Weighted Anderson clusters for the spin-(½, 3/2) Heisenberg bond-alternating chain

Each cell n ∈ ℤ has spins aₙ and bₙ of lengths ½ and 3/2 (ħ = 1), and

H = Σₙ [−aₙ·bₙ + bₙ·aₙ₊₁].

Bound the ground-state energy per cell, e, by sharing each coupling among its copies in a finite cluster, equally and then optimally.

Gaps and percentage ranges come from the printed, rounded bounds, and the ranges are rounded outwards (lower ends down, upper ends up).

If the translates of K add up to H, then e is at least K's lowest level. All bounds are verified and rounded outwards. On the consecutive sites a₁, b₁, a₂, equal shares give

K = −a₁·b₁ + b₁·a₂.

For total spin 3/2, with a₁ + b₁ of length 1 or 2, the matrix is [[15/8, √15/8], [√15/8, −15/8]]. The sectors of K begin at 0 for total spin ½ (1 multiplet), −√15/2 ≈ −1.9365 for 3/2 (2) and 0 for 5/2 (1). So e ≥ −1.937.

On the consecutive sites b₁, a₂, b₂, a₃, b₃ (written b₁…b₃), equal shares give

K = −(1/2) (a₂·b₂ + a₃·b₃) + (1/2) (b₁·a₂ + b₂·a₃).

The lowest sectors of K begin at −1.753 for total spin ½ (8 multiplets), −1.8564 for 3/2 (13), −1.676 for 5/2 (12) and −1.383 for 7/2 (8). So e ≥ −1.857.

The lowest multiplet has ⟨a₂·b₂⟩ = 0.661 and ⟨a₃·b₃⟩ = 0.691; ⟨b₁·a₂⟩ = −1.197 and ⟨b₂·a₃⟩ = −1.164. To first order, moving part of a positive coupling to a copy with a higher mean, or of a negative coupling to a copy with a lower mean, raises the level. Optimizing and rounding gives

K = −0.55 a₂·b₂ − 0.45 a₃·b₃ + 0.4 b₁·a₂ + 0.6 b₂·a₃.

The lowest sectors of K begin at −1.755 for total spin ½, −1.8543 for 3/2, −1.677 for 5/2 and −1.393 for 7/2. So e ≥ −1.855.

Matrix-product states of bond dimension χ give e ≤ −1.769 (χ = 2), −1.807 (χ = 4), −1.819 (χ = 8) and −1.822 (χ = 16 to 48). For 8 of the 14 clusters tried, picked by their results, the table has the lower bound with equal shares, that level's total spin, and the bound with optimized shares. A gap is the distance to −1.822 as a fraction of |e| ≈ 1.822.

cluster | spins | states | equal shares | total spin | gap | optimized | gap | time
a₁b₁a₂ | 3 | 16 | −1.937 | 3/2 | 6.3% | −1.937 | 6.3% | 0.01 s
a₁…b₂ | 4 | 64 | −1.937 | 0 | 6.3% | −1.937 | 6.3% | 0.01 s
b₁…b₃ | 5 | 256 | −1.857 | 3/2 | 1.9% | −1.855 | 1.8% | 0.03 s
a₁…b₃ | 6 | 512 | −1.863 | 2 | 2.3% | −1.850 | 1.5% | 0.04 s
b₁…b₄ | 7 | 2048 | −1.856 | ½ | 1.9% | −1.847 | 1.4% | 0.1 s
a₁…b₄ | 8 | 4096 | −1.864 | 0 | 2.3% | −1.847 | 1.4% | 0.2 s
a₁…a₅ | 9 | 8192 | −1.868 | ½ | 2.5% | −1.843 | 1.2% | 1 s
b₁…b₅ | 9 | 16384 | −1.842 | 3/2 | 1.1% | −1.835 | 0.71% | 4 s

So −1.835 ≤ e ≤ −1.822. The lower bound comes from the row b₁…b₅, whose shares are listed below. The cluster a₁…a₅, which cuts b₀·a₁ on the left and a₅·b₅ on the right, leaves an optimized gap of 0.021, which is 1.6 times the 0.013 of b₁…b₅, which cuts a₁·b₁ on the left and b₅·a₆ on the right. On b₁…b₄ optimizing gains 0.009. With the rest kept equal, reweighting aₙ·bₙ alone recovers 39% of the unrounded gain; bₙ·aₙ₊₁ alone, 45% (separate gains need not add up).

On b₁…b₅, the rounded shares below, listed from left to right, prove e ≥ −1.835. At the optimum, some state of the lowest level gives all copies of a term one mean. The means are uncertified.

term | copies' means at equal shares | new shares | common mean at the optimum | trial state
aₙ·bₙ | 0.67, 0.65, 0.65, 0.70 | −0.17, −0.35, −0.34, −0.14 | 0.662 | 0.654
bₙ·aₙ₊₁ | −1.20, −1.16, −1.16, −1.17 | 0.11, 0.32, 0.37, 0.2 | −1.173 | −1.169

The classical energy is −1.5, so fluctuations deepen it by 21.4 to 22.4%. Linear spin-wave theory gives −1.7758, above [−1.835, −1.822].

With coupling J on bₙ·aₙ₊₁, the cluster b₁…b₃ has these rounded best shares. The upper bounds use χ ≤ 16.

J | equal-share bound | shares of aₙ·bₙ | bₙ·aₙ₊₁ | e ≥ | e ≤
0.25 | −1.005 | −0.55, −0.45 | 0.1, 0.15 | −1.005 | −0.989
0.5 | −1.279 | −0.55, −0.45 | 0.2, 0.3 | −1.278 | −1.253
1.5 | −2.455 | −0.55, −0.45 | 0.65, 0.85 | −2.452 | −2.415
2 | −3.062 | −0.55, −0.45 | 0.85, 1.15 | −3.060 | −3.021